Raising a lower bound a few operators at a time: 9 electrons in 6 orbitals of the radical [NH]SO, with one electron removed

The radical H₂NOS (SMILES [NH]SO). Bond lengths in Å: N–S 1.53; O–H5 0.96. We keep 9 electrons in 6 localized ROHF/cc-pVDZ orbitals of the doublet, and freeze the other 24. Filled in the mean field: 1 = σ(O–H5), 2 = sp(S), 3 = p(O), 4 = π(N–S). Half filled: 5 = π*(N–S). Empty: 6 = σ*(O–H5).

Let a_p and b_p remove an up and a down electron from orbital p, and E_pq = a_p†a_q + b_p†b_q. Then H = Σ h_pq E_pq + ½ Σ (pq|rs) (E_pq E_rs − δ_qr E_ps) is defined by these rounded integrals, with h_pq = h_qp and (pq|rs) = (qp|rs) = (rs|pq). Any others are set to zero. That can drop small repulsion integrals. With that and the rounding, this H is only a model of the active space. Energies are in millihartree.
h11 = −4221, h22 = −3416, h33 = −3761, h44 = −2990, h55 = −2593, h66 = −2847, h12 = 6, h13 = 3, h14 = 13, h15 = −4, h16 = −486, h23 = 11, h24 = −19, h25 = 7, h26 = −17, h34 = −97, h35 = −109, h36 = 1, h45 = 218, h56 = 3
(11|11) = 849, (11|22) = 252, (11|33) = 641, (11|44) = 225, (11|55) = 212, (11|66) = 704, (22|22) = 594, (22|33) = 263, (22|44) = 405, (22|55) = 338, (22|66) = 233, (33|33) = 744, (33|44) = 253, (33|55) = 239, (33|66) = 544, (44|44) = 438, (44|55) = 410, (44|66) = 209, (55|55) = 473, (55|66) = 198, (66|66) = 669
(13|13) = 58, (15|15) = 2, (16|16) = 173, (24|24) = 57, (25|25) = 38, (34|34) = 4, (35|35) = 15, (36|36) = 24, (45|45) = 118
(11|12) = −9, (11|14) = −6, (11|15) = −4, (11|16) = 95, (11|24) = −2, (11|25) = −3, (11|26) = −3, (11|34) = 11, (11|35) = 59, (11|45) = −36, (11|56) = 4, (22|16) = 16, (22|24) = −6, (22|25) = 3, (22|26) = 10, (22|34) = 6, (22|35) = −7, (22|45) = −98, (22|56) = −2, (33|12) = −6, (33|14) = −4, (33|16) = 161, (33|24) = −3, (33|25) = −2, (33|34) = 14, (33|35) = 69, (33|45) = −34, (44|12) = −3, (44|14) = 2, (44|15) = 3, (44|16) = 22, (44|24) = 8, (44|25) = −3, (44|26) = 5, (44|34) = −5, (44|35) = −20, (44|45) = −6, (44|56) = −4, (55|12) = −2, (55|14) = 2, (55|15) = 4, (55|16) = 23, (55|24) = 5, (55|26) = 3, (55|34) = −14, (55|35) = −30, (55|45) = 81, (55|46) = −3, (55|56) = −5, (66|12) = −6, (66|14) = −5, (66|15) = −5, (66|16) = 19, (66|24) = −2, (66|25) = −2, (66|26) = −2, (66|34) = 10, (66|35) = 48, (66|45) = −31, (66|56) = 4
(12|16) = −3, (13|15) = 9, (13|24) = 4, (13|25) = −4, (13|36) = 29, (13|56) = 5, (14|24) = −2, (14|25) = 2, (15|24) = 2, (15|36) = 5, (16|35) = 21, (16|46) = −2, (16|56) = −3, (23|24) = 2, (23|25) = −2, (24|25) = −44, (24|45) = −6, (25|45) = 9, (26|45) = −3, (34|35) = 2, (34|45) = −16, (35|45) = −15, (36|56) = 4, (45|46) = −2, (45|56) = −2

Here we take one electron away, and keep the same orbitals and geometry.

E₀ is the lowest energy of this finite-basis H for N↑ = 4 up and N↓ = 4 down electrons. Write u_p = a_p†a_p and d_p = b_p†b_p for the occupations. ⟨H⟩ is linear in the moments, the expectation values of normal-ordered products, which make up the reduced density matrices (RDMs). As H is real, we can take the state to be real, so that a product and its adjoint have the same moment. We also average every state over exchanging up and down, so that ⟨d1⟩ = ⟨u1⟩ and so on. Minimizing ⟨H⟩ over all values of the moments that meet a chosen set of necessary conditions is a semidefinite program, and gives a lower bound (the variational 2-RDM method, or bootstrap).

The N-representability conditions that we impose are:
- Sum rules: ⟨(N↑ − 4)X⟩ = ⟨(N↓ − 4)X⟩ = 0, where X is 1, a_p†a_q or b_p†b_q.
- Box bounds: a product of occupations has a moment between 0 and 1, and any other moment is within ±0.5.
- ⟨A†A⟩ ≥ 0 for each single operator A that is a product of one or two creators or annihilators.
- The square O†O has ⟨O†O⟩ ≥ 0 for every real combination O of the operators in a chosen basis, so that their moment matrix ⟨A†B⟩ is positive semidefinite. It has a block for each way of changing N↑ and N↓, up to exchanging them: a†a (with b†b and 1), a†b, aa, ba, a†a†, a†b†, a and a†. Complete blocks give the P (pair), Q (hole pair) and G (particle–hole) conditions.

This H is small enough to diagonalize, so we do that first. To make a trial state, we take the main kets of the exact lowest state, and optimize and round their amplitudes. This trial state, which we don't normalize, gives an upper bound. In its kets, pq creates the singlet pair a_p†b_q† + a_q†b_p†, and pp creates a_p†b_p†.
ψ = 500|11 22 33 44⟩ + 117|11 22 33 45⟩ − 109|11 22 33 55⟩ − 95|11 22 35 44⟩ − 39|22 33 44 66⟩ − 28|11 22 34 55⟩ − 20|11 22 44 55⟩ − 19|11 33 44 55⟩ − 12|16 22 35 44⟩ − 10|11 25 33 44⟩ + 9|16 22 33 44⟩ − 9|22 33 45 66⟩ + 9|22 33 55 66⟩ − 6|11 22 44 66⟩ + 4|13 22 44 56⟩ + 4|22 35 44 66⟩ − 2|16 22 44 55⟩ + 2|22 34 55 66⟩ + |11 22 33 56⟩ − |11 22 45 66⟩ + |16 22 33 45⟩ − |16 22 34 55⟩ + |22 44 55 66⟩ + |33 44 55 66⟩
Its energy is U ≈ −18330.016, and its correlation energy, counted from the determinant of its most occupied natural orbitals, is 56. The orbitals hold 1.99, 2.00, 1.93, 1.83, 0.24 and 0.02 electrons, each rounded separately. By the gap we mean U minus the lower bound, and by a gain or loss a rise or fall of the lower bound. We also solve with complete blocks beforehand, and use that bound and E₀ to judge our progress and decide when to stop.

We start from the 135 operators that come nearest to annihilating ψ, and add 10 by a quick search that, after each solve, takes the candidate with the highest estimated gain per operator. That gives this basis:
Block a†a: all but the constant, u1, u2, u3, a4†a1, a4†a2, a4†a3, u4, a4†a5, a5†a1, a5†a2, a5†a3, a5†a4, a6†a1, a6†a2, a6†a4, a6†a5, d1, d2, d3, b4†b1, b4†b2, b4†b3, d4, b4†b5, b5†b1, b5†b2, b5†b3, b5†b4, b6†b1, b6†b2, b6†b3, b6†b4 and b6†b5
Block a†b: all but a4†b1, a4†b2, a4†b3, a5†b1, a5†b2, a5†b3, a5†b4, a5†b5, a6†b1, a6†b2, a6†b4 and a6†b5
Block aa: all but a2a1, a3a1, a4a1, a3a2, a4a2 and a4a3
Block ba: all but b2a1, b3a1, b4a1, b1a2, b3a2, b4a2, b1a3, b2a3, b3a3, b4a3, b1a4, b2a4, b3a4 and b4a4
Block a†a†: all but a4†a6† and a5†a6†
Block a†b†: all but a4†b6†, a5†b6†, a6†b4†, a6†b5† and a6†b6†
Block a: a5, a6
Block a†: all but a6†
The bound is then −18399.8.

At each step we look for single operators or small groups that would rule out the current minimizer, and shortlist them, mainly by cheap estimates that use ψ. We try each candidate by solving again, and keep the one that raises the bound most per operator. Those that we show or work through are picked afterwards: the winner, and a sample that favours large gains and violations. Choices are made before rounding, and ties or very near ties are broken arbitrarily. Gains, losses and computed bounds follow from the rounded gaps, so a very small gain or loss shows as zero. Moments, matrix entries, weights and other diagnostics are each rounded from unrounded values, so they can disagree in the last digits, or show as zero when small. Numbers are computed in floating point unless they are called proved. Proved bounds are rounded outwards, and the windows between them come from the printed numbers, as do percentages. By the minimizer we mean the optimal moments, taken near their analytic centre if they aren't unique.

In tables, O combines the new operators, and perhaps some already in the basis, so that its square has a negative average at the minimizer.

Steps 1 and 2, showing only what we keep:
step | gap | add | O | ⟨O†O⟩ | in ψ | gain
1 | 69.8 | a6†b6† | a1†b4† + a4†b1† − 0.8 a6†b6† | −1.0 | 0.64 | 23.7
2 | 46.1 | a5†a4 | a2†a6 + b4†b6 − 0.8 a5†a4 | −1.1 | 0.56 | 15.9

The dual solution is a certificate: it writes ⟨H⟩ as the bound plus nonnegative terms, such as weighted squares. A term's slack is its value in ψ, so the slacks add up to the gap and show where the bound, or ψ, falls short. In a tight certificate, an operator's square can therefore have a large weight only if the operator nearly annihilates ψ. A certificate's split into squares isn't unique, so squares that we quote in different places can come from different splits. If a square averages to −v at the minimizer, forcing it up to zero should raise the bound by about kv²/2, where k is its stiffness. A new operator often gains more than that, since it allows other squares too. One extra solve gives the stiffness of every square: 1/k = gᵀ(∇²Φ)⁻¹g, where g is the gradient of that average with respect to the independent moments, and Φ = −μ Σ log det is the interior-point solver's barrier, summed over the blocks and scalar inequalities, at the central path's point with μ = gap/200.

Step 3. The gap is 30.2. We try 32 candidates, and show 11.
Terms with most slack, taking at most one from each block: the square of a1†a5 + 0.51 a1†a3 − 0.41 a5†a6 − 0.35 b5†b6 + … with weight 191 has 5; the square of a1†b5 − 0.35 a5†b6 + 0.16 a1†b3 − 0.14 a6†b3 + … with weight 304 has 4.1; the square of a1†b1† + 0.15 a6†b6† + 0.12 a1†b6† + 0.12 a6†b1† + … with weight 836 has 3.4.
(a) The minimizer has ⟨a2†a5†a6a4⟩ = −0.056 (0.00 in ψ; coefficient 12 in ⟨H⟩, counting every term with this moment), ⟨a2†b5†b4a6⟩ = 0.055 (0.00 in ψ; coefficient −12 in ⟨H⟩), ⟨u4u5⟩ = 0.08 (0.04 in ψ), ⟨u5⟩ = 0.16, ⟨u6⟩ = 0.020, ⟨u2u6⟩ = 0.019 and ⟨a2†b6†b2a6⟩ = 0.000. For O = a2†a6 + b2†b6 − 0.9 a4†a5,
⟨O†O⟩ = 2[⟨u6⟩ − ⟨u2u6⟩] + 0.81[⟨u5⟩ − ⟨u4u5⟩] + 2⟨a2†b6†b2a6⟩ + 1.8⟨a2†a5†a6a4⟩ − 1.8⟨a2†b5†b4a6⟩ = 0.002 + 0.065 + 0.000 − 0.101 − 0.099 = −0.133, against 0.069 in ψ.
Adding a4†a5 would give the enlarged matrix the lowest eigenvalue −0.067, whose eigenvector's square has stiffness 870, which suggests a gain of 2.0. It gains 1.3.
(b) The minimizer has ⟨a1†a3†a6a5⟩ = 0.13 (0.02 in ψ; coefficient −64 in ⟨H⟩) and ⟨a1†b3†b5a6⟩ = −0.12 (−0.02 in ψ; coefficient 84 in ⟨H⟩). For A = a1†a6, B = b1†b6, C = d5 and D = b5†b3,
⟨A†A⟩ = ⟨u6⟩ − ⟨u1u6⟩ = 0.019
⟨A†B⟩ = ⟨a1†b6†b1a6⟩ = 0.001, ⟨B†B⟩ = ⟨u6⟩ − ⟨u1u6⟩ = 0.019
⟨A†C⟩ = ⟨d5a1†a6⟩ = −0.019, ⟨B†C⟩ = ⟨u5a1†a6⟩ = −0.007, ⟨C†C⟩ = ⟨u5⟩ = 0.16
⟨A†D⟩ = ⟨a1†b3†b5a6⟩ = −0.123, ⟨B†D⟩ = −⟨a1†a3†a6a5⟩ = −0.128, ⟨C†D⟩ = ⟨a3†a5⟩ = −0.19, ⟨D†D⟩ = ⟨u3⟩ − ⟨u3u5⟩ = 0.84
So O = A + 0.9B + 0.5C + 0.4D has ⟨O†O⟩ = −0.081, against 0.11 in ψ.
Adding b5†b3 would give eigenvalue −0.047 and stiffness 1500, so we expect 1.7. It gains 5.2.
Gains from other candidates: a5†a3 → 5.2; b4†b5 → 1.4; b6†b5 → 0.5; a4†b2 → 0.7; a6†b5 → 0.9; a4a1 and a3a2 → 0.2; b3a1 and b1a3 → 0.6; a4†a6† → 1.8; a6†b4† → 1.6.
We keep b5†b3, which moves an electron from p(O) to π*(N–S). The new certificate has b5†b3 in the square of a1†a6 + 0.87 b1†b6 + 0.47 a2†a3 + 0.25 b5†b3 + …, with weight 137, and its cross terms with b5†b3 supply −60 of the coefficient −64 of ⟨a1†a3†a6a5⟩ in ⟨H⟩.

Step 4. The gap is 24.95. We try 29 candidates, and show 9.
Slack in each block or other part of the certificate, leaving out any that rounds to zero: a†a 9.0, a†b 4.0, aa 0.4, ba 2.0, a†a† 1.7, a†b† 7.9.
The off-diagonal moments that lower the minimizer's energy most, relative to ψ, are ⟨a1†b1†b6a6⟩ = −0.14 (−0.08 in ψ; coefficient 346 in ⟨H⟩), ⟨u3a1†a6⟩ = −0.02 (0.02 in ψ; coefficient 528 in ⟨H⟩) and ⟨a4†a5⟩ = 0.118 (0.139 in ψ; coefficient 872 in ⟨H⟩).
The minimizer has ⟨a1†b3†b5a6⟩ = −0.10 (−0.02 in ψ; coefficient 84 in ⟨H⟩) and ⟨a1†b1†b6a6⟩ = −0.14 (−0.08 in ψ; coefficient 346 in ⟨H⟩). For A = a1†a6, B = b5†b3 and C = b6†b1,
⟨A†A⟩ = ⟨u6⟩ − ⟨u1u6⟩ = 0.019
⟨A†B⟩ = ⟨a1†b3†b5a6⟩ = −0.098, ⟨B†B⟩ = ⟨u3⟩ − ⟨u3u5⟩ = 0.84
⟨A†C⟩ = ⟨a1†b1†b6a6⟩ = −0.135, ⟨B†C⟩ = −⟨a1†a5†a6a3⟩ = 0.00, ⟨C†C⟩ = ⟨u1⟩ − ⟨u1u6⟩ = 0.98
So O = A + 0.1B + 0.1C has ⟨O†O⟩ = −0.0094, against 0.0061 in ψ.
Adding b6†b1 would give eigenvalue −0.018 and stiffness 5900, so we expect 1.0. It gains 4.64.
Other candidates:
add | lowest eigenvector of the enlarged matrix | eigenvalue −v | eigenvector's square in ψ | k | kv²/2 | gain
a4†a5 | 0.6 a4†a5 − 0.5 a2†a6 − 0.5 b2†b6 + 0.2 a3†a5 + … | −0.063 | 0.010 | 1000 | 2.0 | 1.27
a5†a1 | 0.7 b3†b6 − 0.5 a3†a1 − 0.3 b3†b1 + 0.2 a5†a1 + … | −0.024 | 0.016 | 3700 | 1.1 | 2.44
b4†b5 | 0.6 b4†b5 − 0.5 b2†b6 − 0.5 a2†a6 + 0.2 b3†b5 + … | −0.069 | 0.0065 | 940 | 2.2 | 1.30
b5†b1 | 0.7 a3†a6 − 0.5 b3†b1 − 0.3 a3†a1 + 0.2 b5†b1 + … | −0.024 | 0.016 | 3700 | 1.1 | 2.40
b6†b5 | 0.9 b2†b4 + 0.3 b6†b5 + 0.05 a2†a5 − 0.04 b3†b4 + … | −0.018 | 0.014 | 2800 | 0.45 | 0.50
a5†b3, a6†b1 | 0.8 a1†b6 + 0.5 a3†b5 + 0.3 a3†b3 − 0.2 a5†b3 + … | −0.041 | 0.026 | 3400 | 2.9 | 1.95
a5†b6†, a6†b5† | 0.5 a2†b2† + 0.5 a1†b3† + 0.5 a3†b1† + 0.2 a5†b6† + … | −0.068 | 0.047 | 86 | 0.20 | 2.34
a6†b4† | 0.7 a2†b5† − 0.5 a6†b4† − 0.4 a6†b3† − 0.1 a2†b2† + … | −0.041 | 0.010 | 750 | 0.63 | 0.90
We keep b6†b1, which moves an electron from σ(O–H5) to σ*(O–H5). To see why a1†a6 and b6†b1 go together, note that a1†a6|22 33 44 66⟩ = b6†b1|11 22 33 44⟩. These kets have amplitudes −39 and 500 in ψ, so they cancel in a1†a6 + 0.078 b6†b1. Its square averages to 0.0017 in ψ, against 0.0073 for a1†a6 alone. The new certificate has b6†b1 in the square of a1†a6 + 0.45 b1†b6 + 0.24 a2†a3 + 0.13 b6†b1 + …, with weight 392, and its cross terms with b6†b1 supply 104 of the coefficient 346 of ⟨a1†b1†b6a6⟩ in ⟨H⟩.

Step 5. The gap is 20.31. We try 29 candidates, and show 9.
(a) The minimizer has ⟨a2†a5†a6a4⟩ = −0.05 (0.00 in ψ; coefficient 12 in ⟨H⟩) and ⟨u5⟩ = 0.16 (0.12 in ψ). For A = a2†a5†, B = a4†a6† and C = a3†a6†,
⟨A†A⟩ = 1 − ⟨u2⟩ − ⟨u5⟩ + ⟨u2u5⟩ = 0
⟨A†B⟩ = ⟨a2†a5†a6a4⟩ = −0.054, ⟨B†B⟩ = 1 − ⟨u4⟩ − ⟨u6⟩ + ⟨u4u6⟩ = 0.09
⟨A†C⟩ = ⟨a2†a5†a6a3⟩ = 0.000, ⟨B†C⟩ = −⟨a3†a4⟩ + ⟨u6a3†a4⟩ = −0.07, ⟨C†C⟩ = 1 − ⟨u3⟩ − ⟨u6⟩ + ⟨u3u6⟩ = 0.05
So O = A + 0.7B + 0.5C has ⟨O†O⟩ = −0.068, against 0.017 in ψ.
Adding a4†a6† would give eigenvalue −0.053 and stiffness 1300, so we expect 1.8. It gains 3.35.
(b) The minimizer has ⟨a1†b3†b6a5⟩ = −0.118 (−0.01 in ψ; coefficient 20 in ⟨H⟩), ⟨d3a3†a5⟩ = −0.200 (−0.14 in ψ; coefficient 276 in ⟨H⟩), ⟨u3⟩ = 0.928 (0.97 in ψ), ⟨u6⟩ = 0.019, ⟨u1d6⟩ = 0.001, ⟨u3d3⟩ = 0.860, ⟨u3d5⟩ = 0.15 and ⟨a1†b3†b6a3⟩ = 0.000. For O = a1†b6 + 0.7 a3†b3 − 0.3 a5†b3,
⟨O†O⟩ = [⟨u6⟩ − ⟨u1d6⟩] + 0.49[⟨u3⟩ − ⟨u3d3⟩] + 0.09[⟨u3⟩ − ⟨u3d5⟩] − 1.4⟨a1†b3†b6a3⟩ + 0.6⟨a1†b3†b6a5⟩ + 0.42⟨d3a3†a5⟩ = 0.018 + 0.033 + 0.070 + 0.000 − 0.071 − 0.084 = −0.034, against 0.036 in ψ.
Adding a5†b3 would give eigenvalue −0.023 and stiffness 5300, so we expect 1.4. It gains 1.02.
(c) The minimizer has ⟨a2†a5†a6a4⟩ = −0.054 (0.00 in ψ; coefficient 12 in ⟨H⟩), ⟨u5⟩ = 0.16, ⟨u2u6⟩ = 0.018 and ⟨u4u5⟩ = 0.07. For O = a2†a6 − 0.5 a4†a5,
⟨O†O⟩ = [⟨u6⟩ − ⟨u2u6⟩] + 0.25[⟨u5⟩ − ⟨u4u5⟩] + ⟨a2†a5†a6a4⟩ = 0.001 + 0.023 − 0.054 = −0.030, against 0.021 in ψ.
Adding a4†a5 would give eigenvalue −0.062 and stiffness 1200, so we expect 2.3. It gains 1.27.
Gains from other candidates: b4†b1 → 2.81; b4†b2 → 0.65; b5†b1 → 2.22; a4†b2 → 0.64; a5†a6† → 0.82; a6†b4† → 0.99.
We keep a4†a6†, which puts a pair into π(N–S) and σ*(O–H5). The operator a4†a6† + 1.7 a3†a6† puts an electron into the combination of orbitals φ4 + 1.7φ3 (where φ_p is orbital p), which already holds 0.99 up electrons. So its square averages to only 0.021 in ψ, against 0.084 for a4†a6† alone. The new certificate has a4†a6† in the square of a1†a4† + 0.92 a3†a6† + 0.79 a4†a6† + 0.26 a2†a4† + …, with weight 77, and its cross terms with a4†a6† supply −112 of the coefficient −388 of ⟨a3†a4⟩ in ⟨H⟩.

Step 6. The gap is 16.96. We try 28 candidates, and show 10.
Off the diagonal, the energy is lowered most by ⟨a4†a5⟩ = 0.121 (0.139 in ψ; coefficient 872 in ⟨H⟩), ⟨a1†b1†b6a6⟩ = −0.11 (−0.08 in ψ; coefficient 346 in ⟨H⟩) and ⟨u3a1†a6⟩ = −0.006 (0.019 in ψ; coefficient 528 in ⟨H⟩).
The minimizer has ⟨a1†b3†b6a5⟩ = −0.116 (−0.01 in ψ; coefficient 20 in ⟨H⟩), ⟨d3a3†a5⟩ = −0.186 (−0.14 in ψ; coefficient 276 in ⟨H⟩), ⟨u3⟩ = 0.940, ⟨u6⟩ = 0.018, ⟨u1d6⟩ = 0.001, ⟨u3d3⟩ = 0.884, ⟨u3d5⟩ = 0.14 and ⟨a1†b3†b6a3⟩ = −0.001. For O = a1†b6 + 0.8 a3†b3 − 0.3 a5†b3,
⟨O†O⟩ = [⟨u6⟩ − ⟨u1d6⟩] + 0.64[⟨u3⟩ − ⟨u3d3⟩] + 0.09[⟨u3⟩ − ⟨u3d5⟩] − 1.6⟨a1†b3†b6a3⟩ + 0.6⟨a1†b3†b6a5⟩ + 0.48⟨d3a3†a5⟩ = 0.017 + 0.036 + 0.072 + 0.002 − 0.070 − 0.089 = −0.032, against 0.033 in ψ.
Adding a5†b3 would give eigenvalue −0.021 and stiffness 5400, so we expect 1.2. It gains 0.92.
Other candidates:
add | eigenvector | −v | in ψ | k | kv²/2 | gain
a4†a3 | 0.7 b1†b6 − 0.5 a4†a3 + 0.3 a1†a6 + 0.1 u5 + … | −0.042 | 0.020 | 390 | 0.34 | 1.13
a5†a1 | 0.8 b3†b6 − 0.4 a3†a1 − 0.2 b3†b1 + 0.2 a5†a1 + … | −0.024 | 0.018 | 2300 | 0.66 | 1.66
a5†a3 | 0.9 a1†a6 − 0.2 a3†a4 + 0.2 b1†b6 + 0.1 a5†a3 + … | −0.0070 | 0.010 | 28000 | 0.69 | 1.20
b4†b5 | 0.7 a2†a6 − 0.6 b4†b5 − 0.2 b3†b5 − 0.2 a3†a5 + … | −0.042 | 0.0041 | 1200 | 1.1 | 0.68
b5†b1 | 0.8 a3†a6 − 0.4 b3†b1 − 0.2 a3†a1 + 0.2 b5†b1 + … | −0.024 | 0.018 | 2100 | 0.60 | 1.54
b4a4 | 0.9 b5a5 + 0.2 b5a4 + 0.2 b4a5 + 0.1 b4a4 + … | −0.0050 | 0.0019 | 44000 | 0.55 | 0.43
a4†b6† | 0.6 a4†b6† − 0.6 a3†b1† − 0.5 a5†b2† + 0.2 a3†b6† + … | −0.056 | 0.014 | 420 | 0.66 | 1.41
a5†b6† | 0.7 a1†b3† + 0.5 a2†b2† − 0.5 a3†b6† + 0.2 a5†b6† + … | −0.037 | 0.022 | 410 | 0.28 | 2.50
a6†b4† | 0.6 a6†b4† − 0.6 a1†b3† − 0.5 a2†b5† + 0.2 a6†b3† + … | −0.056 | 0.014 | 420 | 0.66 | 1.41
We keep a5†b6†, which puts a pair into π*(N–S) and σ*(O–H5). Note that a3†b6†|11 22 35 44⟩ = −a5†b6†|11 22 33 44⟩. These kets have amplitudes −95 and 500 in ψ, so they cancel in a3†b6† − 0.19 a5†b6†. Its square averages to 0.013 in ψ, against 0.033 for a3†b6† alone.

Step 7. The gap is 14.46. We try 24 candidates, and show 9.
Slack by part: a†a 4.8, a†b 3.4, ba 1.0, a†a† 1.4, a†b† 3.9.
(a) The minimizer has ⟨a1†b3†b4a6⟩ = 0.079 (0.01 in ψ; coefficient 0 in ⟨H⟩), ⟨u1d3⟩ = 0.933 (0.959 in ψ), ⟨u1⟩ = 0.984, ⟨u3⟩ = 0.943, ⟨u4⟩ = 0.91, ⟨u6⟩ = 0.02 and ⟨u4d6⟩ = 0.02. For O = a3†b1† − 0.6 a4†b6†,
⟨O†O⟩ = [1 − ⟨u1⟩ − ⟨u3⟩ + ⟨u1d3⟩] + 0.36[1 − ⟨u4⟩ − ⟨u6⟩ + ⟨u4d6⟩] − 1.2⟨a1†b3†b4a6⟩ = 0.006 + 0.032 − 0.095 = −0.057, against 0.023 in ψ.
Adding a4†b6† would give eigenvalue −0.064 and stiffness 330, so we expect 0.68. It gains 1.62.
(b) The minimizer has ⟨a1†b1†b6a6⟩ = −0.109 (−0.075 in ψ; coefficient 346 in ⟨H⟩) and ⟨a1†a3†a6a5⟩ = 0.06 (0.02 in ψ; coefficient −64 in ⟨H⟩). For A = b1†b6, B = a6†a1, C = a3†a5 and D = b5†b3,
⟨A†A⟩ = ⟨u6⟩ − ⟨u1u6⟩ = 0.0157
⟨A†B⟩ = ⟨a1†b1†b6a6⟩ = −0.1089, ⟨B†B⟩ = ⟨u1⟩ − ⟨u1u6⟩ = 0.984
⟨A†C⟩ = ⟨a1†b5†b3a6⟩ = 0.0036, ⟨B†C⟩ = −⟨a1†a3†a6a5⟩ = −0.061, ⟨C†C⟩ = ⟨u5⟩ − ⟨u3u5⟩ = 0.06
⟨A†D⟩ = −⟨a1†a3†a6a5⟩ = −0.0608, ⟨B†D⟩ = ⟨a1†b5†b3a6⟩ = 0.004, ⟨C†D⟩ = ⟨a3†b3†b5a5⟩ = −0.052, ⟨D†D⟩ = ⟨u3⟩ − ⟨u3u5⟩ = 0.85
So O = A + 0.12B + 0.1C + 0.08D has ⟨O†O⟩ = −0.0015, against 0.0056 in ψ.
Adding a6†a1 would give eigenvalue −0.0090 and stiffness 23000, so we expect 0.93. It gains 1.71.
(c) The minimizer has ⟨u6⟩ = 0.016, ⟨u1d4⟩ = 0.89 and ⟨u3d6⟩ = 0.004. For O = a3†b6 + 0.6 a4†b1,
⟨O†O⟩ = [⟨u6⟩ − ⟨u3d6⟩] + 0.36[⟨u1⟩ − ⟨u1d4⟩] − 1.2⟨a1†b3†b4a6⟩ = 0.012 + 0.034 − 0.095 = −0.049, against 0.024 in ψ.
Adding a4†b1 would give eigenvalue −0.043 and stiffness 430, so we expect 0.40. It gains 0.66.
Gains from other candidates: u1 → 0.62; a4†a3 → 1.42; a4†a5 → 0.60; a5†a3 → 1.05; b4a4 → 0.61; a6†b4† → 1.33.
We keep a6†a1, which moves an electron from σ(O–H5) to σ*(O–H5). Note that b1†b6|22 33 44 66⟩ = a6†a1|11 22 33 44⟩. These kets have amplitudes −39 and 500 in ψ, so they cancel in b1†b6 + 0.078 a6†a1. Its square averages to 0.0017 in ψ, against 0.0073 for b1†b6 alone.

Step 8. The gap is 12.75. We try 29 candidates, and show 7.
(a) The minimizer has ⟨a2†b5†b4a6⟩ = 0.05 (0.00 in ψ; coefficient −12 in ⟨H⟩) and ⟨a1†b3†b4a6⟩ = 0.05 (0.01 in ψ; coefficient 0 in ⟨H⟩). For A = a5†b2†, B = a3†b1† and C = a4†b6†,
⟨A†A⟩ = 1 − ⟨u2⟩ − ⟨u5⟩ + ⟨u2d5⟩ = 0.000
⟨A†B⟩ = ⟨a1†b3†b5a2⟩ = 0.000, ⟨B†B⟩ = 1 − ⟨u1⟩ − ⟨u3⟩ + ⟨u1d3⟩ = 0.01
⟨A†C⟩ = ⟨a2†b5†b4a6⟩ = 0.045, ⟨B†C⟩ = ⟨a1†b3†b4a6⟩ = 0.048, ⟨C†C⟩ = 1 − ⟨u4⟩ − ⟨u6⟩ + ⟨u4d6⟩ = 0.09
So O = A + 0.9B − 0.7C has ⟨O†O⟩ = −0.071, against 0.034 in ψ.
Adding a4†b6† would give eigenvalue −0.044 and stiffness 300, so we expect 0.29. It gains 1.50.
(b) The minimizer has ⟨d5a3†a5⟩ = 0.0277 (0.017 in ψ; coefficient −120 in ⟨H⟩), ⟨d5a4†a5⟩ = −0.0535 (−0.050 in ψ; coefficient 324 in ⟨H⟩), ⟨d4a4†a5⟩ = 0.161 (0.180 in ψ; coefficient −24 in ⟨H⟩), ⟨u3d5⟩ = 0.142, ⟨u4d4⟩ = 0.86, ⟨u4d5⟩ = 0.0989, ⟨u5d5⟩ = 0.0445, ⟨d5a3†a4⟩ = 0.0142, ⟨a3†b5†b4a4⟩ = −0.045 and ⟨a4†b4†b5a5⟩ = −0.1745. For O = b5a5 + 0.4 b5a4 − 0.2 b5a3 + 0.1 b4a4,
⟨O†O⟩ = ⟨u5d5⟩ + 0.16⟨u4d5⟩ + 0.04⟨u3d5⟩ + 0.01⟨u4d4⟩ + 0.8⟨d5a4†a5⟩ − 0.4⟨d5a3†a5⟩ + 0.2⟨a4†b4†b5a5⟩ − 0.16⟨d5a3†a4⟩ + 0.08⟨d4a4†a5⟩ − 0.04⟨a3†b5†b4a4⟩ = 0.07460 (diagonal) − 0.07637 (cross terms) = −0.00177, against 0.0042 in ψ.
Adding b4a4 would give eigenvalue −0.0044 and stiffness 80000, so we expect 0.77. It gains 0.48.
Gains from other candidates: a5†a1 → 0.82; d3 → 0.28; b4†b5 → 0.66; a5†a6† → 1.20; a6†b4† → 1.05.
We keep a4†b6†, which puts a pair into π(N–S) and σ*(O–H5). The operator a4†b6† + 1.7 a3†b6† puts an electron into the combination of orbitals φ4 + 1.7φ3, which already holds 0.99 up electrons. So its square averages to only 0.020 in ψ, against 0.084 for a4†b6† alone. The new certificate has a4†b6† in the square of a3†b6† − 0.78 a4†b1† + 0.5 a4†b6† − 0.13 a6†b1† + …, with weight 124, and its cross terms with a4†b6† supply −124 of the coefficient −388 of ⟨a3†a4⟩ in ⟨H⟩.

Step 9. The gap is 11.25. We try 32 candidates, and show 8.
Terms with most slack: the square of a5†b6 − 0.21 a3†b6 − 0.1 a2†b5 + 0.08 a4†b6 + … with weight 418 has 2.4; the square of a1†a6 + 0.7 b1†b6 + 0.26 a2†a3 + 0.23 u6 + … with weight 442 has 1.5.
add | eigenvector | −v | in ψ | k | kv²/2 | gain
u1, u4 | 0.5 u1 − 0.4 u4 + 0.4 a1†a6 + 0.4 d6 + … | −0.012 | 0.0025 | 25000 | 1.8 | 6.49
u3, d4 | 0.5 a1†a6 + 0.5 b1†b6 + 0.4 u3 − 0.3 d4 + … | −0.016 | 0.0045 | 18000 | 2.3 | 5.70
a4†a3 | 0.7 a1†a6 + 0.6 b1†b6 − 0.3 a4†a3 − 0.1 a3†a4 + … | −0.0069 | 0.0052 | 46000 | 1.1 | 1.95
u4, d3 | 0.5 b1†b6 + 0.5 a1†a6 + 0.4 d3 − 0.4 u4 + … | −0.016 | 0.0040 | 18000 | 2.3 | 5.62
a4†a5 | 0.6 b1†b6 + 0.5 a1†a6 + 0.4 a4†a5 + 0.3 b3†b5 + … | −0.0031 | 0.0023 | 10000 | 0.05 | 0.14
a5†b1 | 0.9 a5†b6 + 0.3 a3†b1 − 0.3 a4†b6 − 0.07 a5†b1 + … | −0.0015 | 0.0043 | 85000 | 0.10 | 0.24
b4a4 | 0.9 b5a5 + 0.2 b5a4 + 0.2 b4a5 + 0.1 b4a4 + … | −0.0048 | 0.0019 | 66000 | 0.76 | 0.34
a6†b4† | 0.6 a3†b6† − 0.5 a1†b4† − 0.4 a1†b3† + 0.2 a6†b4† + … | −0.0010 | 0.0025 | 39000 | 0.02 | 0.07
We keep u1 and u4. Note that u4|11 22 33 44⟩ = u1|11 22 33 44⟩. So this ket of ψ is annihilated by u4 − u1. Its square averages to 0.091 in ψ, against 0.92 for u4 alone. The new certificate has u1 in the square of u6 + 0.93 u1 + 0.87 a1†a6 − 0.76 u4 + …, with weight 203.

Step 10. The gap is 4.76. We try 31 candidates, and show 10.
Off the diagonal, the energy is lowered most by ⟨a4†a5⟩ = 0.135 (0.139 in ψ; coefficient 872 in ⟨H⟩), ⟨u3a1†a6⟩ = 0.0154 (0.0187 in ψ; coefficient 528 in ⟨H⟩), ⟨d3a1†a6⟩ = 0.0147 (0.0175 in ψ; coefficient 644 in ⟨H⟩) and ⟨a1†b1†b6a6⟩ = −0.080 (−0.075 in ψ; coefficient 346 in ⟨H⟩).
add | eigenvector | −v | in ψ | k | kv²/2 | gain
u3 | 0.7 b1†b6 + 0.5 a1†a6 + 0.3 u3 − 0.3 u1 + … | −0.0024 | 0.00074 | 240000 | 0.69 | 1.29
a4†a5 | 0.6 a1†a6 + 0.5 a4†a5 + 0.4 b1†b6 + 0.2 d5 + … | −0.0081 | 0.0013 | 2000 | 0.07 | 0.53
a6†a4, a6†a5 | 0.8 b3†b6 − 0.2 a1†a4 + 0.2 b1†b6 − 0.2 b4†b6 + … | −0.0032 | 0.0054 | 10000 | 0.05 | 0.18
d1 | 0.5 d6 + 0.5 b1†b6 + 0.4 d1 − 0.2 u6 + … | −0.00058 | 0.00051 | 580000 | 0.10 | 0.25
d3 | 0.7 a1†a6 + 0.5 b1†b6 + 0.3 d3 − 0.2 u1 + … | −0.0021 | 0.00065 | 200000 | 0.44 | 0.92
b4†b5 | 0.6 b4†b5 + 0.6 b1†b6 + 0.4 a1†a6 + 0.1 u5 + … | −0.011 | 0.0005 | 1500 | 0.09 | 0.45
a6†b1 | 0.7 a3†b5 + 0.6 a1†b6 + 0.3 a6†b6 − 0.07 a6†b1 + … | −0.0019 | 0.00044 | 47000 | 0.08 | 0.15
b3a3, b4a3 | 0.9 b6a6 − 0.1 b4a5 − 0.1 b1a6 − 0.1 b6a1 + … | −0.0043 | 0.0036 | 11000 | 0.10 | 0.44
b4a4 | 0.9 b5a5 + 0.2 b5a4 + 0.2 b4a5 + 0.09 b4a4 + … | −0.0031 | 0.0018 | 97000 | 0.47 | 0.28
a5†a6† | 0.6 a4†a5† + 0.4 a3†a6† − 0.4 a1†a4† − 0.06 a5†a6† + … | −0.0010 | 0.00046 | 110000 | 0.06 | 0.10
We keep u3, which counts the up electrons in p(O). Note that u3|11 22 33 44⟩ = u1|11 22 33 44⟩. So this ket of ψ is annihilated by u3 − u1. Its square averages to 0.041 in ψ, against 1.0 for u3 alone. The new certificate has u3 in the square of a1†a6 + 0.89 b1†b6 − 0.5 u1 + 0.32 u3 − 0.25 a3†a5 + …, with weight 486, and its cross terms with u3 supply −79 of the coefficient −436 of ⟨a3†a5⟩ in ⟨H⟩.

Step 11. The gap is 3.47. We try 29 candidates, and show 6.
add | eigenvector | −v | in ψ | k | kv²/2 | gain
a4†a5 | 0.6 a1†a6 + 0.5 a4†a5 + 0.5 b1†b6 + 0.3 b3†b4 + … | −0.0071 | 0.0011 | 1700 | 0.04 | 0.42
b4†b5 | 0.6 b4†b5 + 0.5 b1†b6 + 0.5 a1†a6 + 0.1 u5 + … | −0.0094 | 0.00045 | 1200 | 0.05 | 0.38
b6†b4 | 0.7 a1†a6 − 0.5 b2†b5 − 0.4 a3†a5 − 0.03 b6†b4 + … | −0.00057 | 0.0010 | 160000 | 0.03 | 0.08
b4a3 | 0.7 b5a5 − 0.6 b6a6 + 0.4 b4a5 + 0.06 b4a3 + … | −0.0017 | 0.0018 | 52000 | 0.08 | 0.12
b4a4 | 0.9 b5a5 + 0.2 b5a4 + 0.2 b4a5 + 0.09 b4a4 + … | −0.0027 | 0.0016 | 110000 | 0.40 | 0.23
a5†a6† | 0.5 a4†a5† − 0.5 a2†a4† + 0.4 a3†a6† − 0.07 a5†a6† + … | −0.0014 | 0.00071 | 55000 | 0.05 | 0.12
We keep a4†a5, which moves an electron from π*(N–S) to π(N–S). The new certificate has a4†a5 in the square of u6 + 0.96 u1 − 0.6 b1†b6 − 0.33 a4†a5 + …, with weight 180, and its cross terms with a4†a5 supply −115 of the coefficient −144 of ⟨u1a4†a5⟩ in ⟨H⟩.

Step 12. The gap is 3.05. We try 31 candidates, and show 9.
Slack by part: a†a 1.65, a†b 0.11, ba 0.13, a†a† 0.11, a†b† 1.05.
add | eigenvector | −v | in ψ | k | kv²/2 | gain
1 | 0.5 b1†b6 + 0.4 a1†a6 + 0.4 u1 − 0.5 + … | −0.00030 | 0.00033 | 3500000 | 0.16 | 0.33
a4†a3 | 0.4 u4 + 0.4 a4†a5 + 0.3 d5 − 0.3 a4†a3 + … | −0.0014 | 0.0012 | 140000 | 0.14 | 0.47
b5†b1, b6†b3, b6†b5 | 0.7 a3†a6 − 0.3 a4†a6 + 0.3 a1†a5 − 0.2 b5†b6 + … | −0.0016 | 0.0039 | 20000 | 0.03 | 0.09
a4†b3 | 0.7 a4†b5 + 0.6 a4†b4 + 0.2 a3†b6 − 0.2 a4†b3 + … | −0.00070 | 0.00066 | 55000 | 0.01 | 0.03
a5†b3, a5†b4, a6†b1 | 0.7 a1†b6 − 0.5 a4†b5 + 0.4 a3†b5 + 0.2 a3†b3 + … | −0.0088 | 0.0017 | 1300 | 0.05 | 0.20
a6†b1 | 0.6 a1†b6 + 0.5 a3†b5 + 0.3 a3†b4 − 0.08 a6†b1 + … | −0.0031 | 0.00071 | 13000 | 0.06 | 0.12
b4a3 | 0.7 b5a5 − 0.5 b6a6 + 0.4 b4a5 + 0.05 b4a3 + … | −0.0013 | 0.0021 | 59000 | 0.05 | 0.04
b4a4 | 0.9 b5a5 + 0.2 b5a4 + 0.2 b4a5 + 0.09 b4a4 + … | −0.0026 | 0.0017 | 61000 | 0.21 | 0.12
a5†a6† | 0.6 a3†a6† + 0.4 a1†a5† + 0.4 a4†a5† − 0.08 a5†a6† + … | −0.0019 | 0.00063 | 92000 | 0.17 | 0.19
We keep a4†a3, which moves an electron from p(O) to π(N–S).

Step 13. The gap is 2.579. We try 30 candidates, and show 9.
Terms with most slack: the square of u6 + 0.98 u1 − 0.85 u4 − 0.56 d5 + … with weight 240 has 0.6; the square of a1†b3† + 0.73 a3†b1† − 0.6 a3†b6† − 0.47 a4†b2† + … with weight 110 has 0.32.
Off the diagonal, the energy is lowered most by ⟨d3a3†a5⟩ = −0.148 (−0.143 in ψ; coefficient 276 in ⟨H⟩), ⟨a1†b1†b6a6⟩ = −0.0784 (−0.0751 in ψ; coefficient 346 in ⟨H⟩), ⟨a3†b3†b6a6⟩ = −0.033 (−0.010 in ψ; coefficient 48 in ⟨H⟩) and ⟨d3a1†a6⟩ = 0.0161 (0.0175 in ψ; coefficient 644 in ⟨H⟩).
add | eigenvector | −v | in ψ | k | kv²/2 | gain
1 | 0.5 b1†b6 + 0.4 u1 + 0.3 u6 − 0.5 + … | −0.00027 | 0.00018 | 4300000 | 0.16 | 0.360
u2 | 0.5 b1†b6 − 0.4 u2 + 0.4 u1 + 0.3 a1†a6 + … | −0.00072 | 0.00029 | 460000 | 0.12 | 0.360
a5†a3 | 0.5 b1†b6 + 0.4 b3†b5 − 0.4 d5 + 0.07 a5†a3 + … | −0.00059 | 0.00063 | 150000 | 0.026 | 0.123
b4†b1, b5†b1 | 0.6 b3†b1 + 0.5 b5†b6 − 0.4 b4†b6 + 0.2 b4†b1 + … | −0.0021 | 0.0014 | 53000 | 0.12 | 0.148
d4 | 0.4 a3†a5 + 0.4 a1†a6 − 0.4 d4 + 0.3 a4†a5 + … | −0.00032 | 0.00078 | 160000 | 0.008 | 0.037
a5†b4, a6†b1 | 0.7 a1†b6 − 0.5 a4†b5 + 0.2 a3†b5 − 0.2 a3†b3 + … | −0.0052 | 0.0016 | 1800 | 0.024 | 0.115
a6†b1 | 0.7 a1†b6 + 0.5 a3†b5 + 0.3 a3†b4 − 0.08 a6†b1 + … | −0.0028 | 0.00063 | 8200 | 0.032 | 0.093
b3a3, b3a4, b4a4 | 0.9 b6a6 + 0.4 b5a5 + 0.1 b4a5 + 0.1 b5a3 + … | −0.0037 | 0.0025 | 5800 | 0.040 | 0.247
a5†a6† | 0.6 a3†a6† + 0.5 a1†a5† − 0.4 a2†a4† − 0.08 a5†a6† + … | −0.0021 | 0.00073 | 86000 | 0.19 | 0.232
We keep the constant.

Step 14. The gap is 2.219. We try 30 candidates, and show 8.
(a) The minimizer has ⟨a1†a5†a6a3⟩ = −0.0014 (−0.0003 in ψ; coefficient −64 in ⟨H⟩) and ⟨u5⟩ = 0.1231 (0.1204 in ψ). For A = a3†a6†, B = a1†a5†, C = a4†a6† and D = a5†a6†,
⟨A†A⟩ = 1 − ⟨u3⟩ − ⟨u6⟩ + ⟨u3u6⟩ = 0.0349
⟨A†B⟩ = ⟨a1†a5†a6a3⟩ = −0.00141, ⟨B†B⟩ = 1 − ⟨u1⟩ − ⟨u5⟩ + ⟨u1u5⟩ = 0.0045
⟨A†C⟩ = −⟨a3†a4⟩ + ⟨u6a3†a4⟩ = −0.0480, ⟨B†C⟩ = ⟨a1†a5†a6a4⟩ = −0.0011, ⟨C†C⟩ = 1 − ⟨u4⟩ − ⟨u6⟩ + ⟨u4u6⟩ = 0.0837
⟨A†D⟩ = −⟨a3†a5⟩ + ⟨u6a3†a5⟩ = 0.1405, ⟨B†D⟩ = ⟨a1†a6⟩ − ⟨u5a1†a6⟩ = 0.0185, ⟨C†D⟩ = −⟨a4†a5⟩ + ⟨u6a4†a5⟩ = −0.138, ⟨D†D⟩ = 1 − ⟨u5⟩ − ⟨u6⟩ + ⟨u5u6⟩ = 0.87
So O = A + 0.7B + 0.4C − 0.1D has ⟨O†O⟩ = −0.0014, against 0.0011 in ψ.
Adding a5†a6† would give eigenvalue −0.0020 and stiffness 91000, so we expect 0.18. It gains 0.227.
(b) The minimizer has ⟨a3†b3†b6a6⟩ = −0.033 (−0.010 in ψ; coefficient 48 in ⟨H⟩), ⟨u1d1⟩ = 0.99, ⟨u3d3⟩ = 0.93, ⟨u6d6⟩ = 0.00657, ⟨a1†b1†b3a3⟩ = 0.00 and ⟨a1†b1†b6a6⟩ = −0.0781. For O = b6a6 + 0.08 b1a1 + 0.04 b3a3,
⟨O†O⟩ = ⟨u6d6⟩ + 0.0064⟨u1d1⟩ + 0.0016⟨u3d3⟩ + 0.16⟨a1†b1†b6a6⟩ + 0.08⟨a3†b3†b6a6⟩ + 0.0064⟨a1†b1†b3a3⟩ = 0.00657 + 0.00634 + 0.00149 − 0.01250 − 0.00264 + 0.00000 = −0.00074, against 0.00089 in ψ.
Adding b3a3 would give eigenvalue −0.0025 and stiffness 33000, so we expect 0.10. It gains 0.202.
Gains from other candidates: a5†a2 → 0.067; a5†a3 → 0.099; b4†b5 → 0.059; a5†b4 and a6†b1 → 0.125; a5†b5 → 0.029; a6†b1 → 0.117.
We keep a5†a6†, which puts a pair into π*(N–S) and σ*(O–H5). The new certificate has a5†a6† in the square of a3†a6† + 0.63 a1†a5† + 0.39 a4†a6† − 0.39 a2†a4† − 0.12 a5†a6† + …, with weight 102, and its cross terms with a5†a6† supply 9.2 of the coefficient 12 of ⟨a2†a4†a6a5⟩ in ⟨H⟩.

Step 15. The gap is 1.992. We try 30 candidates, and show 11.
(a) The minimizer has ⟨u3d5⟩ = 0.1188 (0.1165 in ψ) and ⟨a1†b5†b6a5⟩ = −0.004 (0.001 in ψ; coefficient 0 in ⟨H⟩). For A = a3†b5, B = a1†b6 and C = a5†b5,
⟨A†A⟩ = ⟨u5⟩ − ⟨u3d5⟩ = 0.00464
⟨A†B⟩ = −⟨a1†b5†b6a3⟩ = 0.0016, ⟨B†B⟩ = ⟨u6⟩ − ⟨u1d6⟩ = 0.0065
⟨A†C⟩ = −⟨d5a3†a5⟩ = −0.0186, ⟨B†C⟩ = −⟨a1†b5†b6a5⟩ = 0.0041, ⟨C†C⟩ = ⟨u5⟩ − ⟨u5d5⟩ = 0.0784
So O = A − 0.4B + 0.3C has ⟨O†O⟩ = −0.00069, against 0.0012 in ψ.
Adding a5†b5 would give eigenvalue −0.0055 and stiffness 890, so we expect 0.013. It gains 0.031.
(b) The minimizer has ⟨a3†b3†b6a6⟩ = −0.030 (−0.010 in ψ; coefficient 48 in ⟨H⟩), ⟨a3†b5†b6a6⟩ = −0.0027 (0.002 in ψ; coefficient 16 in ⟨H⟩), ⟨a1†b1†b6a6⟩ = −0.0784 (−0.0751 in ψ; coefficient 346 in ⟨H⟩), ⟨u1d1⟩ = 0.99, ⟨u3d3⟩ = 0.93, ⟨u3d5⟩ = 0.119, ⟨u6d6⟩ = 0.00652, ⟨d3a3†a5⟩ = −0.15, ⟨a1†b1†b3a3⟩ = 0.00 and ⟨a1†b1†b5a3⟩ = 0.000. For O = b6a6 + 0.1 b3a5 + 0.08 b1a1 + 0.04 b3a3,
⟨O†O⟩ = ⟨u6d6⟩ + 0.01⟨u3d5⟩ + 0.0064⟨u1d1⟩ + 0.0016⟨u3d3⟩ + 0.2⟨a3†b5†b6a6⟩ + 0.16⟨a1†b1†b6a6⟩ + 0.08⟨a3†b3†b6a6⟩ + 0.016⟨a1†b1†b5a3⟩ + 0.008⟨d3a3†a5⟩ + 0.0064⟨a1†b1†b3a3⟩ = 0.01553 (diagonal) − 0.01668 (cross terms) = −0.00115, against 0.0013 in ψ.
Adding b3a3 would give eigenvalue −0.0020 and stiffness 45000, so we expect 0.090. It gains 0.196.
Gains from other candidates: a5†a3 → 0.101; d1 → 0.130; d3 → 0.056; b5†b2 → 0.020; a5†b4 → 0.018; a5†b4 and a6†b1 → 0.120; a6†b1 → 0.112; b3a3, b3a4 and b4a4 → 0.231; a6†b5† → 0.027.
We keep b3a3, which takes a pair from p(O). The new certificate has b3a3 in the square of b6a6 − 0.13 b6a1 − 0.13 b1a6 + 0.03 b3a3 + …, with weight 253, and its cross terms with b3a3 supply 13 of the coefficient 48 of ⟨a3†b3†b6a6⟩ in ⟨H⟩.

Step 16. The gap is 1.796. We try 31 candidates, and show 7.
Terms with most slack: the square of u6 + 0.97 u1 + 0.39 u3 − 1.17 + … with weight 743 has 0.33; the square of a1†b3† + 0.89 a3†b1† − 0.6 a3†b6† + 0.46 a5†b1† + … with weight 93 has 0.29; the square of a3†a6† + 0.65 a1†a5† + 0.51 a4†a5† − 0.44 a1†a4† + … with weight 85 has 0.10.
add | eigenvector | −v | in ψ | k | kv²/2 | gain
a5†a3 | 0.5 d5 + 0.4 a4†a5 − 0.4 u6 − 0.07 a5†a3 + … | −0.00080 | 0.00072 | 91000 | 0.029 | 0.150
a5†b3, a5†b4, a5†b5 | 0.7 a1†b6 − 0.6 a5†b5 + 0.2 a5†b4 − 0.2 a5†b3 + … | −0.016 | 0.0034 | 320 | 0.041 | 0.120
a5†b4 | 0.7 a4†b5 − 0.6 a1†b6 − 0.3 a3†b4 − 0.1 a5†b4 + … | −0.0019 | 0.0026 | 3500 | 0.006 | 0.019
a5†b5 | 0.6 a1†b6 − 0.5 a5†b5 − 0.4 a3†b3 + 0.2 a3†b4 + … | −0.0075 | 0.0016 | 760 | 0.021 | 0.041
a6†b1 | 0.7 a1†b6 + 0.4 a3†b5 + 0.4 a3†b4 − 0.08 a6†b1 + … | −0.0039 | 0.00073 | 6100 | 0.046 | 0.138
b1a3, b1a4 | 0.9 b5a6 − 0.3 b6a5 + 0.2 b1a5 + 0.2 b3a6 + … | −0.0020 | 0.0048 | 1500 | 0.003 | 0.012
b4a4 | 0.9 b5a5 + 0.2 b5a4 + 0.2 b4a5 + 0.08 b4a4 + … | −0.00080 | 0.0013 | 27000 | 0.009 | 0.014
We keep a5†a3, which moves an electron from p(O) to π*(N–S).

Step 17. The gap is 1.646. We try 31 candidates, and show 7.
add | eigenvector | −v | in ψ | k | kv²/2 | gain
a4†b3 | 0.6 a4†b5 + 0.5 a3†b6 + 0.3 a4†b6 − 0.2 a4†b3 + … | −0.00034 | 0.00035 | 21000 | 0.001 | 0.012
a5†b3, a5†b4, a5†b5 | 0.7 a1†b6 − 0.6 a5†b5 + 0.2 a5†b4 − 0.2 a5†b3 + … | −0.013 | 0.0034 | 300 | 0.025 | 0.089
a5†b4, a5†b5, a6†b1 | 0.7 a1†b6 − 0.4 a5†b5 − 0.4 a3†b3 − 0.2 a4†b5 + … | −0.010 | 0.0018 | 610 | 0.031 | 0.238
a5†b5 | 0.6 a1†b6 − 0.5 a5†b5 − 0.4 a3†b3 + 0.3 a3†b4 + … | −0.0063 | 0.0016 | 780 | 0.015 | 0.025
a6†b1 | 0.7 a1†b6 + 0.4 a3†b5 + 0.3 a3†b4 − 0.08 a6†b1 + … | −0.0037 | 0.00066 | 6200 | 0.042 | 0.170
b3a4 | 0.9 b6a6 − 0.2 b5a5 − 0.2 b5a4 − 0.04 b3a4 + … | −0.00044 | 0.00063 | 39000 | 0.004 | 0.014
a6†b5† | 0.5 a3†b1† − 0.5 a4†b1† + 0.4 a1†b3† + 0.05 a6†b5† + … | −0.00045 | 0.0025 | 66000 | 0.007 | 0.023
We keep a6†b1, which moves an electron from σ(O–H5) to σ*(O–H5) and flips its spin.

Steps 18 and 19, showing only what we keep:
step | gap | add | O | ⟨O†O⟩ | in ψ | gain
18 | 1.476 | d1 | (no short one found with round coefficients and a sizeable violation) | – | – | 0.088
19 | 1.388 | a5†b5 | a1†b6 − 0.8 a5†b5 + 0.7 a4†b5 − 0.5 a3†b3 | −0.022 | 0.0083 | 0.057

With 20 operators added, the bound is −18331.347 and the gap is 1.331. We stop here, because little is left to gain in this way.

To judge what completing one block would gain, we can add up kv²/2 over the negative eigenvectors that it would have at the last minimizer:
block | lowest eigenvalue | Σ kv²/2 | gain
a†a | −0.0012 | 0.065 | 0.235
a†b | −0.00072 | 0.024 | 0.115
aa | 0.0005 | 0 | 0.000
ba | −0.0034 | 0.010 | 0.068
a†b† | −0.00026 | 0.007 | 0.010
Completing every block, which gives all of P, Q and G, would leave a gap of 1.000. Adding the T1 and T2 conditions as well, ⟨O†O + OO†⟩ ≥ 0 for every cubic O, would leave 0.148.

To see which of the first 18 choices still matter, we take each out of the final basis in turn:
operators | gain when added | loss if removed now
a6†b6† | 23.7 | 1.079
a5†a4 | 15.9 | 0.458
b5†b3 | 5.2 | 0.365
b6†b1 | 4.64 | 1.261
a4†a6† | 3.35 | 0.115
a5†b6† | 2.50 | 0.241
a6†a1 | 1.71 | 1.430
a4†b6† | 1.50 | 0.097
u1, u4 | 6.49 | 0.927
u3 | 1.29 | 0.785
a4†a5 | 0.42 | 0.518
a4†a3 | 0.47 | 0.217
1 | 0.360 | 0.419
a5†a6† | 0.227 | 0.197
b3a3 | 0.196 | 0.206
a5†a3 | 0.150 | 0.100
a6†b1 | 0.170 | 0.236
d1 | 0.088 | 0.084

The sum-of-squares certificate for the conditions that we chose, rounded to rational numbers and verified in exact arithmetic, proves E₀ ≥ −18331.348. These are some of its main squares:
weight | operator | slack
655 | b1†b6 + 0.73 a1†a6 + 0.46 u3 − 0.84 + … | 0.16
570 | u1 + 0.98 u6 − 0.4 d5 − 1.26 + … | 0.18
415 | a4†b4† + 0.28 a5†b5† + 0.13 a4†b2† + 0.11 a2†b5† + … | 0.01
264 | b6a6 − 0.12 b6a1 − 0.12 b1a6 + 0.08 b1a1 + … | 0.07
252 | a1†a6 − 0.57 d6 − 0.44 d1 + 0.41 + … | 0.08
104 | a3†a6† + 0.61 a1†a5† + 0.39 a4†a6† − 0.28 a1†a4† + … | 0.09

With the trial state, we have proved −18331.348 ≤ E₀ ≤ −18330.016, a window of 1.332, or 2.4% of ψ's correlation energy. Our earlier diagonalization gave E₀ ≈ −18330.155, so the lower bound is off by 1.193 and the upper by 0.139.